²³Ne in the d5/2–s1/2–d3/2 shell model with a Gaussian force, spin 1/2

²³Ne is modelled as two protons and five neutrons outside an inert ¹⁶O core, in the finite basis of the orbits 0d5/2, 1s1/2 and 0d3/2 at ε = 0, 0.9 and 5.1 MeV. They interact only through the force v exp(−r₁₂²/b²), for oscillator orbitals of length b, with v = −36, −24, 0 and 0 MeV in triplet-even, singlet-even, triplet-odd and singlet-odd states. Bound E, the lowest of the 572 levels with spin I = 1/2.

Bounds are rounded outwards (lower ones down, upper ones up). Gaps come from the printed numbers, and each set of other percentages is rounded to sum to 100%, counting any unlisted rest.

Diagonal elements of the interaction V, in MeV:
d5/2–d5/2, J = 0…5: −1.98, −1.74, −0.71, −1.44, −0.38, −2.82
d5/2–s1/2, J = 2, 3: −1.11, −2.78 (T = 0) and −1.11, 0 (T = 1)
d5/2–d3/2, J = 1…4: −3.80, −2.22, −1.25, −2.82 (T = 0) and 0, −0.36, 0, −1.51 (T = 1)
s1/2–s1/2, J = 0, 1: −1.95, −2.93
s1/2–d3/2, J = 1, 2: −2.78, −1.67 (T = 0) and 0, −0.74 (T = 1)
d3/2–d3/2, J = 0…3: −1.32, −1.64, −0.42, −2.36
Between J = 0 pairs in d5/2, s1/2, d3/2, V ≈ [−1.98, −0.64, −1.62; −0.64, −1.95, −0.52; −1.62, −0.52, −1.32].

Average over all determinants of protons (d5/2)², neutrons (d5/2)⁵. Pair counts times means of the unrounded V, isospin 0 then 1, are (35/6)·(−2.207) + (91/6)·(−0.595) for d5/2–d5/2. With Σε = 0, this centroid, taken without regard to spin, is −21.90.

H is the sum over 21 pairs of V + (ε₁ + ε₂)/6, whose lowest eigenvalues, with their (J, T), are at least −4.981 (1, 0), −3.608 (3, 0), −3.228 (0, 1) and −3.112 (2, 0). So E ≥ 21·(−4.981) ≥ −104.61. By Sasaki's bound one pair state holds at most (7 − 1)/2 = 3 pairs, so filling the multiplets gives E ≥ 9·(−4.981) + 12·(−3.608) ≥ −88.13.

Minimizing ⟨H⟩ over two-body density matrices that obey necessary conditions gives a lower bound. Coupled to good angular momentum, the matrix has 63 entries, with ⟨I²⟩ = 3/4 and ⟨T²⟩ ≥ 15/4. D, Q and G require ⟨O†O⟩ ≥ 0 for O = aa, a†a† and a†a, and T1 and T2 require ⟨O†O + OO†⟩ ≥ 0 for a†a†a† and a†a†a, in blocks labelled by the rank and isospin of O. Where a row's optimum clearly violates a block not yet imposed, one is named. The last row gives up isospin averaging, to fix exactly Z = 2 valence protons.
conditions | blocks, largest size | E ≥ | gap | violated eigenvalue | time
D | 10, 5 | −61.52 | 483% | G(1, 0): −3.4 | 30 ms
DQ | 20, 5 | −61.19 | 478% | G(1, 0): −2.5 | 40 ms
DG | 22, 8 | −35.88 | 106% | T2(3/2, 1/2): −0.14 | 60 ms
DQG | 32, 8 | −35.88 | 106% | T2(3/2, 1/2): −0.14 | 70 ms
+T1 | 45, 22 | −35.86 | 105% | T2(3/2, 1/2): −0.14 | 0.1 s
+T2 | 60, 66 | −32.78 | 60% | – | 0.7 s
+sharp Z | 64, 130 | −30.33 | 24% | – | 15 s
From above, diagonalization (6,457 states, 0.4 s) gives −28.70. So −30.33 ≤ E ≤ −28.70 MeV, with the lower bound from the +sharp Z row, whose own certificate isn't printed. Gaps to that upper bound are shares of 6.80 MeV, the trial state's gain below the centroid.

In the trial state, the DQG certificate's squares make up its gap of 7.18 MeV (G 79%, D 21%). Of its 12 G blocks, these matter most. Listed, from unrounded values, are the lowest eigenvalue at the DQ optimum, the MeV lost if the block is dropped, its squares' value in the trial state, and the main transitions in its leading square.
block | eigenvalue | loss | value | transitions
(1, 0) | −2.50 | 4.3 | 0.37 | 58% d3/2→d5/2, 17% d3/2→d3/2, 15% s1/2→s1/2
(3, 0) | −1.23 | 1.6 | 1.14 | 39% d3/2→d5/2, 25% d5/2→s1/2, 16% s1/2→d5/2
(1, 1) | −0.68 | 1.3 | 2.12 | 51% d3/2→d5/2, 18% d5/2→d5/2, 13% s1/2→s1/2
(2, 1) | −0.18 | 1.2 | 1.28 | 35% d3/2→s1/2, 21% s1/2→d5/2, 12% d3/2→d5/2
(2, 0) | −1.23 | 1.1 | 0.74 | 46% d3/2→s1/2, 37% d3/2→d5/2, 8% s1/2→d3/2

The orbits' occupations (uncertified), and the number of pairs in the fullest J = 0 isotriplet:
optimum | d5/2 | s1/2 | d3/2 | pairs
DQ | 4.04 | 2.00 | 0.96 | 13.84
DQG | 4.49 | 1.69 | 0.83 | 1.57
+T1 | 4.47 | 1.66 | 0.87 | 1.43
+T2 | 4.76 | 1.69 | 0.55 | 1.62
diagonalization | 4.86 | 1.74 | 0.40 | 1.40

The lowest level of each of these spins, with the same H, has these two lower bounds and upper bound:
I | DQG | +T2, proton number fixed exactly | E ≤
1/2 | −35.88 | −30.33 | −28.70
3/2 | −35.77 | −30.16 | −28.38
5/2 | −35.54 | −29.84 | −28.39
7/2 | −35.20 | −29.37 | −27.52
9/2 | −34.72 | −28.73 | −27.09
11/2 | −34.08 | −27.89 | −25.82
13/2 | −33.26 | −26.81 | −25.18
These figures can't order I = 3/2, 5/2, 7/2 or 9/2 against I = 1/2. Above the I = 1/2 level, I = 11/2 lies at 0.81 to 4.51 and I = 13/2 lies at 1.89 to 5.15 MeV.